Which operators carry a lower bound: the π electrons of the benzenium ion

The benzenium ion (C₆H₇⁺, SMILES C1=C[CH+]C=CC1, with its heavy atoms numbered from the left). Bond lengths in Å: C1–C2, C4–C5 1.37; C2–C3, C3–C4 1.40. We keep 4 electrons in 5 delocalized RHF/6-31G orbitals, named by their main parts, and freeze the other 38. Filled in the mean field: 1 = p(C1) + p(C2) + p(C3) + p(C4) + p(C5), 2 = p(C1) + p(C2) − p(C4) − p(C5). Empty: 3 = p(C1) − p(C3) + p(C5), 4 = p(C1) − p(C2) + p(C4) − p(C5), 5 = p(C1) − p(C2) + p(C3) − p(C4) + p(C5).

Let a_p and b_p remove an up and a down electron from orbital p, and E_pq = a_p†a_q + b_p†b_q. Then H = Σ h_pq E_pq + ½ Σ (pq|rs) (E_pq E_rs − δ_qr E_ps) is defined by these rounded integrals, with h_pq = h_qp and (pq|rs) = (qp|rs) = (rs|pq). Any others are set to zero. That can drop small repulsion integrals, apart from their mean field, which we add to h. With that and the rounding, this H is only a model of the active space. Energies are in millihartree.
h11 = −1521, h22 = −1392, h33 = −1210, h44 = −1128, h55 = −1010, h13 = 48, h15 = 22, h24 = 58, h35 = 61
(11|11) = 344, (11|22) = 303, (11|33) = 316, (11|44) = 307, (11|55) = 340, (22|22) = 321, (22|33) = 293, (22|44) = 328, (22|55) = 316, (33|33) = 351, (33|44) = 306, (33|55) = 330, (44|44) = 348, (44|55) = 330, (55|55) = 356
(12|12) = 90, (13|13) = 70, (14|14) = 50, (15|15) = 52, (23|23) = 58, (24|24) = 80, (25|25) = 53, (34|34) = 56, (35|35) = 92, (45|45) = 117
(11|13) = −39, (11|15) = −8, (11|24) = −45, (11|35) = −52, (22|13) = 23, (22|15) = −21, (22|24) = −4, (22|35) = 16, (33|13) = −29, (33|15) = 39, (33|24) = 18, (33|35) = −24, (44|13) = 26, (44|15) = −19, (44|24) = 3, (44|35) = 25, (55|13) = −25, (55|15) = −7, (55|24) = −31, (55|35) = −36
(12|14) = −36, (12|23) = 55, (12|25) = −28, (12|34) = 40, (12|45) = 97, (13|15) = −21, (13|24) = 37, (13|35) = 75, (14|23) = 7, (14|25) = 50, (14|34) = 18, (14|45) = −32, (15|24) = 40, (15|35) = −8, (23|25) = 13, (23|34) = 52, (23|45) = 68, (24|35) = 59, (25|34) = 27, (25|45) = −23, (34|45) = 54

E₀ is the lowest energy of this finite-basis H for 4 electrons with total spin 0. ⟨H⟩ is linear in the moments γ_pq = ⟨E_pq⟩ and Γ(pq|rs) = ⟨E_pq E_rs⟩ − δ_qr γ_ps, the spin-free one- and two-electron reduced density matrices (RDMs). As H is real, we can take the state to be real, with γ_pq = γ_qp and Γ(pq|rs) = Γ(rs|pq) = Γ(qp|sr). Minimizing ⟨H⟩ over all values of the moments that meet a chosen set of necessary conditions is a semidefinite program, and gives a lower bound (the variational 2-RDM method, or bootstrap).

Our operators are the excitations E_pq, the triplet excitations M_pq = √6 b_p†a_q, the singlet pairs S_pq = b_q a_p + b_p a_q, the triplet pairs T_pq = √6 a_q a_p, the hole pairs S† and T†, and c_p = √2 a_p and c†. The square roots only clear fractions. Averaging a state over all directions of its spin leaves γ and Γ unchanged, so we always do so, for trial states too. Then γ and Γ determine the averages of our operators' products. Normal ordering gives
⟨E_pq†E_rs⟩ = δ_pr γ_qs + Γ(qp|rs)
⟨M_pq†M_rs⟩ = 3δ_pr γ_qs − Γ(qp|rs) − 2Γ(qs|rp)
⟨T_pq†T_rs⟩ = Γ(pr|qs) − Γ(ps|qr)

The N-representability conditions that we impose are:
- Sum rules, two for the number of electrons and one for the total spin: Σ γ_pp = 4, Σ_r Γ(pq|rr) = 3γ_pq and Σ_r Γ(pr|rq) = 0.
- Box bounds: 0 ≤ γ_pp ≤ 2, 0 ≤ Γ(pp|qq) ≤ 4, and any other γ is within ±1 and Γ within ±2.
- ⟨A†A⟩ ≥ 0 for each single operator A above.
- The square O†O has ⟨O†O⟩ ≥ 0 for every real combination O of the operators in a chosen basis, so that their moment matrix ⟨A†B⟩ is positive semidefinite. It has a block for each type of operator, and the constant 1 counts as type E. Complete blocks give the P (S, T), Q (S†, T†) and G (E, M) conditions.

This H is small enough to diagonalize, so we do that first. To make a trial state, we take the main kets of the exact lowest state, and optimize and round their amplitudes. This trial state, which we don't normalize, gives an upper bound. In its kets, pq creates the singlet pair a_p†b_q† + a_q†b_p†, and pp creates a_p†b_p†.
ψ = 100|11 22⟩ − 11|11 44⟩ − 10|11 33⟩ − 9|22 33⟩ + 6|12 45⟩ − 6|22 44⟩ − 4|11 55⟩ − 4|13 24⟩ − 4|22 55⟩ + 3|11 24⟩ − 3|11 35⟩ + 3|22 35⟩ + 2|33 44⟩ + |12 34⟩ + |15 22⟩ + |15 24⟩ − |23 45⟩
Its energy is U ≈ −4175.860, and its correlation energy, counted from its first ket, is 47. The orbitals hold 1.95, 1.93, 0.05, 0.05 and 0.02 electrons. By the gap we mean U minus the lower bound, and by a gain or loss a rise or fall of the lower bound. We also use E₀ to judge our progress and decide when to stop.

We start with all 111 operators in the basis. The bound is then −4180.93, and the gap is 5.07. Adding the T1 and T2 conditions as well, ⟨O†O + OO†⟩ ≥ 0 for every cubic O, would leave 0.688. The question is which of our operators the bound needs, if we let the gap grow to a limit of about 24. Choices are made before rounding, and ties or very near ties are broken arbitrarily. Gains, losses and computed bounds follow from the rounded gaps, so a very small gain or loss shows as zero. Moments, matrix entries, weights and other diagnostics are each rounded from unrounded values, so they can disagree in the last digits, or show as zero when small. Numbers are computed in floating point unless they are called proved. Proved bounds are rounded outwards, and the windows between them come from the printed numbers, as do percentages. By the minimizer we mean the optimal moments, taken near their analytic centre if they aren't unique.

Leaving aside the smallest blocks:
block | operators | gap without it | gap with no other block
E | 26 | 27.97 | 73.8
M | 25 | 7.91 | 1218
S | 15 | 19.78 | 1877
S† | 15 | 7.33 | 2429
T | 10 | 7.61 | 9753
T† | 10 | 5.07 | 9753

The dual solution is a certificate: it writes ⟨H⟩ as the bound plus nonnegative terms, such as weighted squares. A term's slack is its value in ψ, so the slacks add up to the gap and show where the bound, or ψ, falls short. In a tight certificate, an operator's square can therefore have a large weight only if the operator nearly annihilates ψ. A certificate's split into squares isn't unique, so squares that we quote in different places can come from different splits.

These are some of the certificate's main squares:
weight | operator | slack
135 | S45 + 0.31 S34 + 0.21 S23 + 0.16 S12 + … | 0.2
89 | S12† + 0.21 S23† − 0.14 S14† + 0.12 S45† + … | 0.3
58 | E13 + 0.97 E24 + 0.37 E35 − 0.33 + … | 0.6
51 | S55 + 0.63 S44 + 0.4 S33 − 0.23 S24 + … | 0.2
43 | T25 + 0.7 T14 + 0.63 T23 + 0.13 T34 + … | 0.1
30 | S11† + 0.9 S22† − 0.28 S15† + 0.2 S33† + … | 0.5
30 | M15 + 0.6 M22 + 0.53 M55 + 0.51 M44 + … | 0.5
To see why S45 and S12 go together, note that S45|12 45⟩ = −2 S12|11 22⟩ and S45|15 24⟩ = S12|11 22⟩. In ψ, |12 45⟩, |15 24⟩ and |11 22⟩ have amplitudes 6, 1 and 100, so they cancel in S45 + 0.11 S12. Its square averages to 0.0011 in ψ, against 0.023 for S45 alone.
Note that S12†|12 45⟩ = −2 S45†|11 22⟩ and S12†|15 24⟩ = S45†|11 22⟩. In ψ, |12 45⟩, |15 24⟩ and |11 22⟩ have amplitudes 6, 1 and 100, so they cancel in S12† + 0.11 S45†. Its square averages to 0.0087 in ψ, against 0.031 for S12† alone.
Since E13 takes an electron from the nearly empty orbital 3, it nearly annihilates ψ, and its square averages to only 0.033 there.

We first remove the whole of blocks T†, c and c†, which leaves a gap of 5.07. We then try removing each operator in turn, and drop the constant, E15, E33, E51, E55, M33, S13†, S25†, T12 and T13, which add little. That leaves a gap of 5.14. From here we remove one operator at a time. Removing an operator is like adding an infinite ε to its diagonal entry in the moment matrix. As ε grows, the bound falls at the rate Z, the operator's diagonal entry in the certificate's Gram matrix. But Z shrinks as other operators take over, at first over the range r = −Z/(dZ/dε). So Zr is a rough guide to the loss. It is usually too low, and far too low if the others can't take over fully. One extra solve gives Z and r for every operator, from the interior-point solver's Hessian on the central path at a barrier weight of gap/200. The first time, we try every removal by solving again. After that we try the four with the least Zr, five at random, and those that lost least when last tried. We take the one that loses least, and the tables show it with a random sample of the others that we tried.

Next we remove these, with the gap after each: M35 → 5.18; M53 → 5.22; S24† → 5.26; S35† → 5.30; M11 → 5.37.

With 76 operators left, the gap is 5.37. We try 12 removals, and show 8.
operator | Z | r | Zr | loss
E43 | 3.7 | 0.023 | 0.085 | 0.07
M25 | 7.1 | 0.018 | 0.13 | 0.29
M34 | 3.5 | 0.093 | 0.33 | 0.42
S14† | 2.2 | 0.039 | 0.086 | 0.09
S15† | 2.3 | 0.060 | 0.14 | 0.21
T34 | 2.8 | 0.051 | 0.14 | 0.19
T35 | 2.6 | 0.047 | 0.12 | 0.27
T45 | 12 | 0.028 | 0.34 | 0.18
We remove E43.
The new minimizer has Γ(34|43) = −0.018 (−0.002 in ψ; coefficient 56 in ⟨H⟩, counting every term with this moment) and Γ(34|45) = 0.017 (0.007 in ψ; coefficient 108 in ⟨H⟩). For A = E43, B = E34, C = E45 and D = E21,
⟨A†A⟩ = γ33 + Γ(34|43) = 0.0394
⟨A†B⟩ = Γ(34|34) = 0.0353, ⟨B†B⟩ = γ44 + Γ(34|43) = 0.0436
⟨A†C⟩ = γ35 + Γ(34|45) = 0.0210, ⟨B†C⟩ = Γ(34|54) = 0.0015, ⟨C†C⟩ = γ55 + Γ(45|54) = 0.042
⟨A†D⟩ = Γ(12|43) = −0.0136, ⟨B†D⟩ = Γ(12|34) = −0.0216, ⟨C†D⟩ = Γ(12|45) = −0.0317, ⟨D†D⟩ = γ11 + Γ(12|21) = 0.067
So O = A − 0.9B − 0.7C − 0.4D has ⟨O†O⟩ = −0.0075, against 0.023 in ψ.

Next we remove these, with the gap after each: S14† → 5.52; S15† → 5.68; T45 → 5.84.

With 72 operators left, the gap is 5.84. We try 10 removals, and show 7.
operator | Z | r | Zr | loss
M12 | 12 | 0.17 | 2.0 | 2.06
M13 | 12 | 0.056 | 0.67 | 1.02
M24 | 4.6 | 0.037 | 0.17 | 0.65
M55 | 6.2 | 0.025 | 0.16 | 0.20
S15 | 135 | 0.12 | 16 | 10.86
S12† | 72 | 0.045 | 3.2 | 1.41
T34 | 2.0 | 0.065 | 0.13 | 0.23
We remove M55.
The new minimizer has Γ(44|44) = 0.046 (0.030 in ψ) and γ22 = 1.912 (1.930 in ψ). For A = M44, B = M55 and C = M22,
⟨A†A⟩ = 3γ44 − 3Γ(44|44) = 0.054
⟨A†B⟩ = −Γ(44|55) − 2Γ(45|54) = −0.0504, ⟨B†B⟩ = 3γ55 − 3Γ(55|55) = 0.063
⟨A†C⟩ = −Γ(22|44) − 2Γ(24|42) = −0.021, ⟨B†C⟩ = −Γ(22|55) − 2Γ(25|52) = −0.013, ⟨C†C⟩ = 3γ22 − 3Γ(22|22) = 0.039
So O = A + 0.9B + 0.7C has ⟨O†O⟩ = −0.012, against 0.032 in ψ.

With 71 operators left, the gap is 6.04. We try 9 removals, and show 8.
operator | Z | r | Zr | loss
M22 | 2.7 | 0.059 | 0.16 | 0.41
M25 | 14 | 0.030 | 0.42 | 0.88
M44 | 1.7 | 0.065 | 0.11 | 0.20
M45 | 5.8 | 0.039 | 0.23 | 0.40
M54 | 1.6 | 0.11 | 0.18 | 0.29
S23† | 5.2 | 0.075 | 0.39 | 0.58
T24 | 33 | 0.13 | 4.3 | 2.35
T34 | 1.8 | 0.070 | 0.13 | 0.20
We remove T34.
The new minimizer has Γ(23|34) = −0.020 (−0.001 in ψ; coefficient 104 in ⟨H⟩) and Γ(24|33) = 0.018 (0.001 in ψ; coefficient 36 in ⟨H⟩). For A = T23, B = T25, C = T14 and D = T34,
⟨A†A⟩ = Γ(22|33) − Γ(23|32) = 0.059
⟨A†B⟩ = Γ(22|35) − Γ(23|52) = 0.001, ⟨B†B⟩ = Γ(22|55) − Γ(25|52) = 0.027
⟨A†C⟩ = Γ(12|43) − Γ(13|42) = −0.047, ⟨B†C⟩ = Γ(12|45) − Γ(15|42) = −0.044, ⟨C†C⟩ = Γ(11|44) − Γ(14|41) = 0.105
⟨A†D⟩ = Γ(23|34) − Γ(24|33) = −0.038, ⟨B†D⟩ = Γ(23|54) − Γ(24|53) = −0.002, ⟨C†D⟩ = Γ(13|44) − Γ(14|43) = −0.012, ⟨D†D⟩ = Γ(33|44) − Γ(34|43) = 0.053
So O = A + B + 0.9C + 0.8D has ⟨O†O⟩ = −0.038, against 0.0069 in ψ.

With 70 operators left, the gap is 6.24. We try 11 removals, and show 6.
operator | Z | r | Zr | loss
M22 | 2.7 | 0.051 | 0.14 | 0.31
M23 | 11 | 0.070 | 0.77 | 0.99
M34 | 4.0 | 0.087 | 0.35 | 0.44
M44 | 1.1 | 0.063 | 0.069 | 0.10
S14 | 48 | 0.10 | 4.8 | 4.97
T35 | 2.6 | 0.059 | 0.15 | 0.40
We remove M44.

With 69 operators left, the gap is 6.34. We try 9 removals, and show 7.
operator | Z | r | Zr | loss
E11 | 3.2 | 0.28 | 0.90 | 1.64
E35 | 4.7 | 0.021 | 0.10 | 0.14
E44 | 3.6 | 0.16 | 0.58 | 0.88
M22 | 2.3 | 0.052 | 0.12 | 0.23
M54 | 1.9 | 0.11 | 0.21 | 0.36
S15 | 134 | 0.14 | 19 | 16.92
S55 | 44 | 0.038 | 1.7 | 43.0
We remove E35.

With 68 operators left, the gap is 6.48. We try 10 removals, and show 7.
operator | Z | r | Zr | loss
M14 | 4.8 | 0.057 | 0.27 | 0.61
M43 | 1.6 | 0.10 | 0.16 | 0.14
M54 | 1.6 | 0.10 | 0.16 | 0.31
S45 | 131 | 0.083 | 11 | 12.31
S11† | 23 | 0.12 | 2.8 | 3.69
S45† | 1.2 | 1.0 | 1.2 | 2.20
T35 | 3.1 | 0.061 | 0.19 | 0.55
We remove M43.

Next we remove these, with the gap after each: M22 → 6.78; M34 → 6.98; M54 → 7.19; M45 → 7.66; M13 → 8.00.

With 62 operators left, the gap is 8.00. We try 11 removals, and show 5.
operator | Z | r | Zr | loss
M12 | 9.3 | 0.13 | 1.2 | 1.83
M23 | 7.9 | 0.052 | 0.41 | 0.42
M31 | 0.13 | 3.4 | 0.44 | 0.67
S55 | 50 | 0.040 | 2.0 | 198.8
T35 | 2.9 | 0.12 | 0.35 | 0.77
We remove M23.
The new minimizer has γ22 = 1.904 (1.930 in ψ) and Γ(13|22) = −0.06 (−0.01 in ψ; coefficient 46 in ⟨H⟩). For A = M12, B = M21, C = M23 and D = M41,
⟨A†A⟩ = 3γ22 − 2Γ(11|22) − Γ(12|21) = 0.0624
⟨A†B⟩ = −3Γ(12|12) = −0.0875, ⟨B†B⟩ = 3γ11 − 2Γ(11|22) − Γ(12|21) = 0.157
⟨A†C⟩ = −3Γ(12|32) = 0.0355, ⟨B†C⟩ = 3γ13 − Γ(12|23) − 2Γ(13|22) = 0.016, ⟨C†C⟩ = 3γ33 − 2Γ(22|33) − Γ(23|32) = 0.131
⟨A†D⟩ = −3Γ(12|14) = 0, ⟨B†D⟩ = −2Γ(11|24) − Γ(12|41) = −0.14, ⟨C†D⟩ = −2Γ(13|24) − Γ(14|23) = 0.32, ⟨D†D⟩ = 3γ11 − 2Γ(11|44) − Γ(14|41) = 5.69
So O = A + 0.6B − 0.4C + 0.04D has ⟨O†O⟩ = −0.0091, against 0.059 in ψ.

Next we remove these, with the gap after each: S55† → 9.05; M31 → 9.74; S34† → 10.36; T35 → 10.96; E44 → 11.42; S23† → 11.96; S45† → 12.15; S12† → 12.15.

With 53 operators left, the gap is 12.15. We try 9 removals, and show 6.
operator | Z | r | Zr | loss
E14 | 40 | 0.11 | 4.4 | 130.8
E22 | 6.1 | 2.4 | 15 | 31.4
M12 | 1.1 | 0.21 | 0.23 | 0.16
M32 | 0.11 | 3.1 | 0.34 | 0.59
S12 | 6.2 | 2.0 | 12 | 14.85
S45 | 162 | 0.12 | 19 | 198.3
We remove M12.
The new minimizer has Γ(15|22) = 0.13 (0.03 in ψ; coefficient −42 in ⟨H⟩). For A = M25, B = M12, C = M21 and D = M41,
⟨A†A⟩ = 3γ55 − 2Γ(22|55) − Γ(25|52) = 0.060
⟨A†B⟩ = −3Γ(12|52) = −0.046, ⟨B†B⟩ = 3γ22 − 2Γ(11|22) − Γ(12|21) = 0.11
⟨A†C⟩ = 3γ15 − Γ(12|25) − 2Γ(15|22) = −0.098, ⟨B†C⟩ = −3Γ(12|12) = −0.066, ⟨C†C⟩ = 3γ11 − 2Γ(11|22) − Γ(12|21) = 0.28
⟨A†D⟩ = −Γ(14|25) − 2Γ(15|24) = 0.36, ⟨B†D⟩ = −3Γ(12|14) = 0.03, ⟨C†D⟩ = −2Γ(11|24) − Γ(12|41) = −0.12, ⟨D†D⟩ = 3γ11 − 2Γ(11|44) − Γ(14|41) = 5.68
So O = A + 0.5B + 0.4C − 0.06D has ⟨O†O⟩ = −0.037, against 0.027 in ψ.

Next we remove these, with the gap after each: S44† → 12.60; S11† → 12.75; S22† → 12.75; S33† → 12.75; M32 → 13.32; M52 → 14.19; M14 → 14.86; M41 → 15.12; M51 → 15.55; M15 → 15.58; M24 → 15.58; M42 → 15.58.

With 40 operators left, the gap is 15.58. We try 10 removals, and show 8.
operator | Z | r | Zr | loss
E21 | 28 | 1.6 | 45 | 174.9
E52 | 0.51 | 1.8 | 0.92 | 1.56
E54 | 7.8 | 0.14 | 1.1 | 4.49
M21 | 1.7 | 0.25 | 0.43 | 0.32
S15 | 112 | 0.053 | 5.9 | 168.7
T15 | 10 | 0.094 | 0.94 | 1.00
T23 | 4.2 | 0.10 | 0.42 | 1.02
T24 | 23 | 0.077 | 1.8 | 1.00
We remove M21.
The new minimizer has Γ(15|22) = 0.153 (0.03 in ψ; coefficient −42 in ⟨H⟩), γ11 = 1.935, γ15 = 0.037, γ55 = 0.029, Γ(11|22) = 3.774, Γ(12|21) = −1.86, Γ(12|25) = −0.014, Γ(22|55) = 0.007 and Γ(25|52) = 0.00. For O = M25 + 0.9 M21,
⟨O†O⟩ = [3γ55 − 2Γ(22|55) − Γ(25|52)] + 0.81[3γ11 − 2Γ(11|22) − Γ(12|21)] + 1.8[3γ15 − Γ(12|25) − 2Γ(15|22)] = 0.073 + 0.095 − 0.326 = −0.158, against 0.14 in ψ.

Next we remove these, with the gap after each: M25 → 15.90; T23 → 16.87.

With 37 operators left, the gap is 16.87. We try 8 removals.
operator | Z | r | Zr | loss
E52 | 0.50 | 2.1 | 1.1 | 1.62
E53 | 17 | 0.45 | 7.7 | 27.1
S12 | 8.5 | 13 | 111 | 179.6
S13 | 25 | 0.38 | 10 | 309
S14 | 38 | 0.27 | 10 | 200.6
T14 | 5.4 | 0.29 | 1.6 | 2.09
T15 | 9.1 | 0.090 | 0.82 | 0.91
T24 | 22 | 0.065 | 1.4 | 0.91
We remove T15.
The new minimizer has Γ(22|44) = 0.004 (0.035 in ψ), Γ(14|52) = 0.025 (0.011 in ψ; coefficient 100 in ⟨H⟩), Γ(24|42) = 0.004 (−0.007 in ψ; coefficient 80 in ⟨H⟩), Γ(11|55) = 0.01, Γ(12|54) = −0.026 and Γ(15|51) = −0.01. For O = T24 + 0.8 T15,
⟨O†O⟩ = [Γ(22|44) − Γ(24|42)] + 0.64[Γ(11|55) − Γ(15|51)] + 1.6[Γ(12|54) − Γ(14|52)] = 0.000 + 0.013 − 0.082 = −0.069, against 0.0069 in ψ.

Next we remove T24, which leaves a gap of 17.78.

With 35 operators left, the gap is 17.78. We try 8 removals, and show 6.
operator | Z | r | Zr | loss
E45 | 30 | 0.089 | 2.7 | 16.1
E52 | 0.63 | 2.1 | 1.3 | 1.74
E54 | 11 | 0.12 | 1.3 | 7.54
S23 | 34 | 0.32 | 11 | 154.8
T14 | 5.1 | 0.24 | 1.2 | 1.43
T25 | 21 | 0.075 | 1.6 | 1.43
We remove T14.
The new minimizer has Γ(15|42) = 0.06 (0.01 in ψ; coefficient 80 in ⟨H⟩), Γ(12|45) = −0.062 (−0.028 in ψ; coefficient 194 in ⟨H⟩), Γ(11|44) = 0.06, Γ(14|41) = −0.04, Γ(22|55) = 0.01 and Γ(25|52) = 0.00. For O = T25 + 0.7 T14,
⟨O†O⟩ = [Γ(22|55) − Γ(25|52)] + 0.49[Γ(11|44) − Γ(14|41)] + 1.4[Γ(12|45) − Γ(15|42)] = 0.010 + 0.049 − 0.171 = −0.112, against 0.029 in ψ.

Next we remove T25, which leaves a gap of 19.21.

With 33 operators left, the gap is 19.21. We try 8 removals, and show 6.
operator | Z | r | Zr | loss
E25 | 24 | 0.061 | 1.5 | 13.0
E32 | 1.5 | 1.6 | 2.4 | 3.56
E41 | 1.4 | 1.6 | 2.2 | 3.82
E52 | 0.68 | 2.6 | 1.8 | 2.33
S11 | 3.8 | 9.4 | 36 | 204.1
S15 | 113 | 0.021 | 2.4 | 201.0
We remove E52. That makes E41 matter more: its loss rises from 3.82 to 39.2.
The new minimizer has Γ(14|25) = −0.27 (−0.13 in ψ; coefficient 100 in ⟨H⟩), Γ(14|41) = −0.049 (−0.033 in ψ; coefficient 50 in ⟨H⟩), Γ(14|14) = −0.17 (−0.12 in ψ; coefficient 50 in ⟨H⟩), γ11 = 1.93, γ22 = 1.88, γ44 = 0.070, Γ(14|52) = 0.02 and Γ(25|52) = 0.01. For O = E14 + 0.1 E41 + 0.1 E52,
⟨O†O⟩ = [γ44 + Γ(14|41)] + 0.01[γ11 + Γ(14|41)] + 0.01[γ22 + Γ(25|52)] + 0.2Γ(14|14) + 0.2Γ(14|25) + 0.02Γ(14|52) = 0.021 + 0.019 + 0.019 − 0.034 − 0.054 + 0.000 = −0.029, against 0.0078 in ψ.

Every removal that we try now would take the gap past our limit, so we stop. A check of all the removals shows that the cheapest, of E32, would raise it to 24.65. We end with these 32 operators, for which the bound is −4197.40 and the gap is 21.54:
Complete blocks: S
Block E: all but the constant, E15, E33, E35, E43, E44, E51, E52 and E55

Losses don't add. Two operators that can stand in for each other lose more together than the sum, and two that need each other lose less. We try a random 40 of the 386 pairs that share an orbital or a block. These are the three that lose most relative to the sum, the two that lose least, and two more at random:
A | B | without A | without B | without both
E13 | S15 | 35.7 | 202.9 | 223.9
E25 | E34 | 56.4 | 107.9 | 304
E53 | S15 | 130.0 | 202.9 | 608
E53 | S25 | 130.0 | 238.4 | 680
S11 | S35 | 205.7 | 362 | 486
S12 | S24 | 186.4 | 120.7 | 331
S12 | S45 | 186.4 | 472 | 498

The sum-of-squares certificate for the conditions that we chose, rounded to rational numbers and verified in exact arithmetic, proves E₀ ≥ −4197.40. These are some of its main squares:
weight | operator | slack
213 | S45 + 0.24 S34 + 0.19 S12 + 0.13 S23 + … | 1.8
126 | S55 + 0.17 S44 + 0.17 S33 + 0.11 S22 + … | 1.2
80 | E12 + 0.62 E23 + 0.48 E21 + 0.48 E34 + … | 4.3
68 | E13 + 0.47 E24 + 0.34 E53 + 0.33 E22 + … | 2.1
61 | S44 + 0.17 S22 + 0.15 S33 + 0.15 S24 + … | 0.9
44 | S33 − 0.27 S13 + 0.14 S11 + 0.14 S22 | 1.0
Since S45 takes an electron from the nearly empty orbital 5, it nearly annihilates ψ, and its square averages to only 0.023 there.

With the trial state, we have proved −4197.40 ≤ E₀ ≤ −4175.85, a window of 21.55, or 46% of ψ's correlation energy. Our earlier diagonalization gave E₀ ≈ −4176.53, so the lower bound is off by 20.87 and the upper by 0.68.